Twelve strictly correlated electrons in a dome-shaped dot with a Gaussian core

In the continuous plane, twelve electrons have a density ρ that is the sum of a part ∝ exp(−r²), holding 1, and a part ∝ (1 − r²/36)² for r < 6, holding 11. Pairs at distance d repel with w = 1/d − 1/√(d² + 4). V is the least mean repulsion of any plan, a joint distribution of the 12 positions with density ρ.

Bounds on V are rounded outwards (lower ones down, upper ones up), and percentages come from the printed numbers unless stated otherwise.

A first bound uses only ∫r²ρ = 1·1 + 11·9 = 100. As Σ_{i<j} d² = 12Σ|r_i|² − |Σr_i|², the mean d² of the 66 pairs is at most (2/11)·100 ≈ 18.2, and since w is falling and convex in d², V is at least 66 times w at that d²: V ≥ 1.46.

Upper bounds. The mean number N(r) within r is 1, 2, … at r = 0.778, 1.19, 1.56, 1.91, 2.25, 2.57, 2.88, 3.21, 3.56, 3.95, 4.45. Cut ρ into 2400 thin annuli of equal weight, deal them into 200 equally likely configurations, optimize each one's angles and rotate it at random. Placing electrons at N(r) = t, 1 + t, 2 + t, … for 0 < t < 1 gives V ≤ 4.0078, the zigzag t, 2 − t, 2 + t, 4 − t, 4 + t, … gives 3.9595, and annealing the deal gives 3.9451 (13 s).

Lower bounds. Suppose w ≥ g = u(r) + u(r′) + Σ_{l≤L} K_l(r, r′) cos lθ at all radii and mutual angles θ, where each kernel K_l is positive semidefinite. Summed over all pairs and self-pairs, its term is a sum of squared multipole moments, which average at least those of ρ (zero for l > 0). So V ≥ 11∫ρu + ½∬ρρK₀ − ½Σ∫ρK_l(r, r). A semidefinite program finds g in 20 radial splines, and interval arithmetic checks it everywhere, lowering it slightly where needed. Gaps to the best plan are relative to its repulsion:
L | unknowns | V ≥ | gap | time | g at r = r′ = 2.6
0 | 210 | 1.8014 | 54% | 6 s | 0.0128
1 | 420 | 2.9828 | 24% | 9 s | 0.0322 + 0.0317 cos θ
2 | 630 | 3.5577 | 9.8% | 9 s | 0.0538 + 0.0671 cos θ + 0.0261 cos 2θ
3 | 840 | 3.8135 | 3.3% | 11 s | 0.0728 + 0.0975 cos θ + 0.0494 cos 2θ + 0.0171 cos 3θ
4 | 1050 | 3.9051 | 1.0% | 11 s | 0.0865 + 0.1193 cos θ + 0.0664 cos 2θ + 0.0298 cos 3θ + 0.0090 cos 4θ
6 | 1470 | 3.9306 | 0.37% | 16 s | 0.0944 + 0.1320 cos θ + 0.0766 cos 2θ + 0.0378 cos 3θ + 0.0152 cos 4θ + 0.0042 cos 5θ + 0.0004 cos 6θ
8 | 1890 | 3.9313 | 0.35% | 25 s | 0.0945 + 0.1320 cos θ + 0.0768 cos 2θ + 0.0379 cos 3θ + 0.0152 cos 4θ + 0.0041 cos 5θ + 0.0004 cos 6θ + 0.0001 cos 8θ
12 | 2730 | 3.9320 | 0.33% | 38 s | 0.0941 + 0.1311 cos θ + 0.0756 cos 2θ + 0.0372 cos 3θ + 0.0149 cos 4θ + 0.0041 cos 5θ + 0.0004 cos 6θ + 0.0002 cos 8θ + 0.0004 cos 9θ + 0.0002 cos 10θ
Terms of g under 0.00005 in size are left out.

So 3.9320 ≤ V ≤ 3.9451. What follows is uncertified. In the best plan, multipole fluctuations account for 16% of the unrounded gap (l = 1), 10% (l = 2), 4% (l = 3) and 4% (l = 4). The rest is any other l, w − g on the plan's pairs, and discretization.

The bound's derivative approximates the Kantorovich potential v = δV/δρ; a trap −v would balance the repulsion. The last three columns are averages over the best plan, for an electron at r and for the count within r:
r | N(r) | ρ | v − v(5.2) | outward force | distance to nearest neighbour | count's variance
0.33 | 0.20 | 0.58 | 1.55 | 0.23 | 1.5 | 0.16
0.58 | 0.59 | 0.51 | 1.48 | 0.33 | 1.5 | 0.24
1.1 | 1.77 | 0.37 | 1.25 | 0.47 | 1.5 | 0.44
1.6 | 3.11 | 0.28 | 1.01 | 0.47 | 1.6 | 0.09
2 | 4.26 | 0.24 | 0.830 | 0.44 | 1.8 | 0.43
2.4 | 5.48 | 0.21 | 0.661 | 0.41 | 1.9 | 0.29
2.8 | 6.73 | 0.18 | 0.507 | 0.37 | 2.0 | 0.31
3.1 | 7.67 | 0.16 | 0.406 | 0.32 | 2.2 | 0.68
3.6 | 9.12 | 0.12 | 0.265 | 0.25 | 2.4 | 0.70
4 | 10.11 | 0.090 | 0.175 | 0.20 | 2.6 | 0.10
4.7 | 11.37 | 0.044 | 0.0580 | 0.14 | 2.9 | 0.38
5.2 | 11.83 | 0.018 | 0 | 0.10 | 3.2 | 0.14

How closely the rounded series for g follow w at r = r′ = 2.6:
θ | w | L = 1 | L = 2 | L = 4 | L = 12
15° | 0.9998 | 0.0628 | 0.1412 | 0.2848 | 0.3205
30° | 0.3282 | 0.0597 | 0.1250 | 0.2185 | 0.2340
45° | 0.1481 | 0.0546 | 0.1012 | 0.1408 | 0.1432
60° | 0.0798 | 0.0481 | 0.0743 | 0.0787 | 0.0791
75° | 0.0488 | 0.0404 | 0.0486 | 0.0433 | 0.0480
90° | 0.0331 | 0.0322 | 0.0277 | 0.0291 | 0.0330
105° | 0.0243 | 0.0240 | 0.0138 | 0.0237 | 0.0243
120° | 0.0191 | 0.0164 | 0.0072 | 0.0190 | 0.0191
150° | 0.0141 | 0.0047 | 0.0087 | 0.0119 | 0.0141
180° | 0.0128 | 0.0005 | 0.0128 | 0.0128 | 0.0126

Each program's dual is a relaxed pair distribution. In any plan 12 + 2⟨Σ_{i<j} cos lθ⟩ is a mean square, but these distributions need to keep it nonnegative only for l ≤ L:
l | L = 1 | L = 2 | L = 4 | L = 12 | plan
1 | 0.5 | 0.1 | 0.5 | 0.6 | 0.7
2 | −113 | 1.6 | 0.3 | 0.5 | 0.7
3 | 42 | −100 | 1.7 | 1.0 | 1.2
4 | 125 | 52 | 8 | 9 | 9
5 | −34 | 20 | −43 | 2.9 | 2.0
6 | −80 | 96 | 59 | 2.6 | 4

Some of the plan's configurations, as radii and angles from the outermost, with their repulsion before rounding:
4.3 at 0°, 4.0 at 74°, 3.9 at 185°, 3.6 at 290°, 3.2 at 136°, 3.1 at 232°, 2.1 at 35°, 1.9 at 332°, 1.7 at 99°, 1.4 at 180°, 1.4 at 265°, 0.23 at 27°: repulsion 3.93
4.6 at 0°, 4.3 at 79°, 3.6 at 190°, 3.4 at 292°, 3.2 at 141°, 2.8 at 237°, 2.3 at 38°, 2.0 at 338°, 1.8 at 100°, 1.2 at 179°, 1.2 at 271°, 0.41 at 39°: repulsion 3.96
4.7 at 0°, 4.5 at 82°, 3.3 at 194°, 3.3 at 294°, 3.3 at 145°, 2.7 at 241°, 2.4 at 41°, 2.0 at 342°, 1.9 at 102°, 1.2 at 178°, 1.1 at 275°, 0.53 at 46°: repulsion 3.97
4.9 at 0°, 4.1 at 83°, 3.8 at 289°, 3.8 at 237°, 2.8 at 140°, 2.6 at 194°, 2.4 at 33°, 2.3 at 330°, 1.6 at 90°, 1.5 at 262°, 0.80 at 173°, 0.64 at 0°: repulsion 3.91
5.1 at 0°, 4.9 at 87°, 3.2 at 297°, 3.2 at 149°, 3.0 at 198°, 2.7 at 44°, 2.6 at 246°, 2.1 at 346°, 2.1 at 103°, 1.0 at 175°, 0.95 at 283°, 0.73 at 47°: repulsion 3.96